Weighted clusters for a Kitaev–Heisenberg–Γ-type model on a three-coordinated tetragonal net, K = (−1, −1), J = −0.3, Γ = −0.3

Spins 1/2 with Pauli matrices σ = (X, Y, Z) sit on an infinite three-coordinated tetragonal net. Its 3D cell has eight sites (A1 to A8), and A4(1,0,0) is A4 shifted by (1,0,0) cells. Each cell's twelve bonds form two symmetry classes:
class 1, K₁ = −1: x-bonds A1–A2, A3–A4, A5–A6, A7–A8; y-bonds A1–A8, A2–A7, A3–A6, A4–A5 (making squares)
class 2, K₂ = −1: z-bonds A1–A4(1,0,0), A2–A3, A5–A8(0,1,1), A6–A7(0,1,0) (making dimers)
H = Σ K σᵞᵢσᵞⱼ + J Σ σᵢ·σⱼ + Γ Σ (σᵅᵢσᵝⱼ + σᵝᵢσᵅⱼ) counts each bond once, with J = −0.3 and Γ = −0.3. Here γ is the bond's own axis, and α and β are the other two. Bound the ground-state energy per site, e.

Bounds are rounded outwards (lower ones down, upper ones up). Gaps and percentages come from the printed numbers.

Let k₁, k₂ be the means of ⟨σᵞσᵞ⟩ over each class, c₁, c₂ those of ⟨σ·σ⟩ over each class and g₁, g₂ those of ⟨σᵅσᵝ + σᵝσᵅ⟩ over each class. Then e = −k₁ − 0.5 k₂ − 0.3 c₁ − 0.15 c₂ − 0.3 g₁ − 0.15 g₂. A symmetry that permutes the bonds' axes permutes X, Y and Z with them, by a rotation that includes time reversal if the permutation is odd. One bond is diagonal in Bell states, with levels 1.9, 0.7, −0.7, −1.9. Term by term, e ≥ −(3/2) × 1.9 = −2.8500.

Any state bounds e from above. These repeat a unit along the given cell vectors, perhaps with commuting or disjoint gates on top, so that interval arithmetic can evaluate them on the infinite lattice.
optimized unit | repeated by | e ≤
eight unentangled spins | (1,0,0) (0,1,0) (0,0,1) | −1.25 + 10⁻⁶
eight spins with 12 commuting gates exp(−iθSᶻSᶻ), one a bond, in local axes | (1,0,0) (0,1,0) (0,0,1) | −1.4428
one 16-site cluster | (1,1,0) (1,0,1) (0,1,1) | −1.4503
one 16-site cluster joined by three 4-site gates | (1,1,0) (1,0,1) (0,1,1) | −1.4971

For Anderson's cluster bound, spread one cell's total couplings, −8 for k₁, −4 for k₂, −2.4 for c₁, −1.2 for c₂, −2.4 for g₁ and −1.2 for g₂, over the matching terms in a cluster, to make an operator W. Averaged over its symmetry copies, ⟨W⟩ = 8e in the ground state, so e ≥ λ/8 for its lowest eigenvalue λ. The weights can be tuned, and other terms added with weights that cancel over equivalent places, since neither changes that average. These are five of 32 clusters tried with tuned weights, each the best trade-off of bound and simplicity in its size range, except IV, picked as a weaker contrast:
I, A1 with its three neighbours and one further site: A1, A4(1,0,0), A2, A8, A7
II, A1 with its three neighbours and three further sites: A1, A4(1,0,0), A2, A8, A7, A3, A5(0,−1,−1)
III, a class-1 square with its four neighbours: A1, A2, A7, A8, A3, A4(1,0,0), A6(0,−1,0), A5(0,−1,−1)
IV, a class-2 bond with its four neighbours and two further sites: A1, A4(1,0,0), A2, A8, A3(1,0,0), A5(1,0,0), A7, A6(1,0,0)
V, A1 with its three neighbours and six further sites: A1, A4(1,0,0), A2, A8, A7, A6(0,−1,0), A3(1,0,0), A5(1,0,0), A3, A5(0,−1,−1)

The table has certified lower bounds on e, with the number of free weights in brackets. The gap is from a row's best bound to the best trial state's energy, relative to that energy's magnitude, 1.4971.
cluster | sites | bonds by class | equal weights | tuned weights | added pair terms | added four-site terms | gap | seconds
I | 5 | 4+1 | −1.7752 | −1.6517 (3) | −1.6104 (22) | −1.6030 (49) | 7.1% | 0.6
II | 7 | 4+3 | −1.6019 | −1.5887 (6) | −1.5675 (65) | not run | 4.7% | 10
III | 8 | 4+4 | −1.5719 | none free | −1.5674 (1) | not run | 4.7% | 0.2
IV | 8 | 8+1 | −1.7524 | −1.6009 (3) | −1.5581 (21) | not run | 4.1% | 6
V | 10 | 6+4 | −1.6143 | −1.5548 (12) | not run | not run | 3.9% | 6
On V, tuned weights close 51% of the gap from −1.6143.

Number the sites of V from 1 to 10. Each row's terms share its weight evenly.
for | terms | equal weight | mean in a ground state of that W | tuned weight
k₁ | 1–3, 1–4 | −8/3 | 0.515 | −3.9
k₁ | 2–7, 2–8 | −8/3 | 0.651 | −0.8
k₁ | 3–5, 4–5 | −8/3 | 0.420 | −3.3
k₂ | 1–2 | −1 | 0.310 | −1.6
k₂ | 3–9, 4–10 | −2 | 0.637 | −1.7
k₂ | 5–6 | −1 | 0.705 | −0.7
c₁ | 1–3, 1–4 | −0.8 | 0.786 | −1.8
c₁ | 2–7, 2–8 | −0.8 | 0.852 | 0
c₁ | 3–5, 4–5 | −0.8 | 0.739 | −0.6
c₂ | 1–2 | −0.3 | 0.584 | −0.6
c₂ | 3–9, 4–10 | −0.6 | 0.853 | −0.4
c₂ | 5–6 | −0.3 | 0.878 | −0.2
g₁ | 1–3, 1–4 | −0.8 | 0.924 | −1.2
g₁ | 2–7, 2–8 | −0.8 | 1.148 | −0.3
g₁ | 3–5, 4–5 | −0.8 | 0.784 | −0.9
g₂ | 1–2 | −0.3 | 0.714 | −0.5
g₂ | 3–9, 4–10 | −0.6 | 1.132 | −0.5
g₂ | 5–6 | −0.3 | 1.210 | −0.2
Equal weights let k₁ be 0.420 on 3–5 but 0.651 on the equivalent 2–7. Tuning gives these two terms the weights −1.7 and −0.40, and both means become 0.500 in a mixture of the tuned W's lowest states. With these rounded weights, interval Cholesky factorization proves W ≥ −12.4402, so e ≥ −1.5551. The table's −1.5548 comes from a separate certificate, with the weights tuned to seven decimals.

The best lower bound is the table's entry for V with tuned weights, whose certificate isn't printed. So −1.5548 ≤ e ≤ −1.4971, which is 0.2471 to 0.3048 below the unentangled state's −1.25. Diagonalizing 16 sites with periods (1,1,0) (1,0,1) (0,1,1) gives an uncertified −1.5055.
uncertified mean | optimum of cluster V | best trial state | difference × coefficient in e
k₁ | 0.4997 | 0.4740 | 0.0257
k₂ | 0.5420 | 0.4693 | 0.0364
c₁ | 0.8085 | 0.8425 | −0.0102
c₂ | 0.8213 | 0.8288 | −0.0011
g₁ | 0.9230 | 0.9150 | 0.0024
g₂ | 0.9425 | 0.9129 | 0.0044
The last column adds up to 0.0576, which differs from cluster V's gap of 0.0577 owing to rounding.

Reusing cluster III, without added terms, at other values of Γ gives these bounds, beside some of its uncertified means:
Γ | e ≥ | g₁ | g₂
−0.9 | −2.4616 | 0.95 | 1.13
−0.7 | −2.1603 | 0.94 | 1.12
−0.5 | −1.8629 | 0.93 | 1.09
−0.1 | −1.2944 | 0.91 | 0.80
0.1 | −1.2767 | −0.84 | −0.51
0.5 | −1.8192 | −0.88 | −1.18
Used as a trial state at another Γ, the original ground state has energy e + (g₁ + 0.5 g₂)(Γ + 0.3), which can't be below that row's bound. Since e ≤ −1.4971, Γ = −0.1 gives g₁ + 0.5 g₂ ≥ (−1.2944 + 1.4971)/0.2 ≥ 1.013 and Γ = −0.9 gives g₁ + 0.5 g₂ ≤ (−2.4616 + 1.4971)/(−0.6) ≤ 1.608.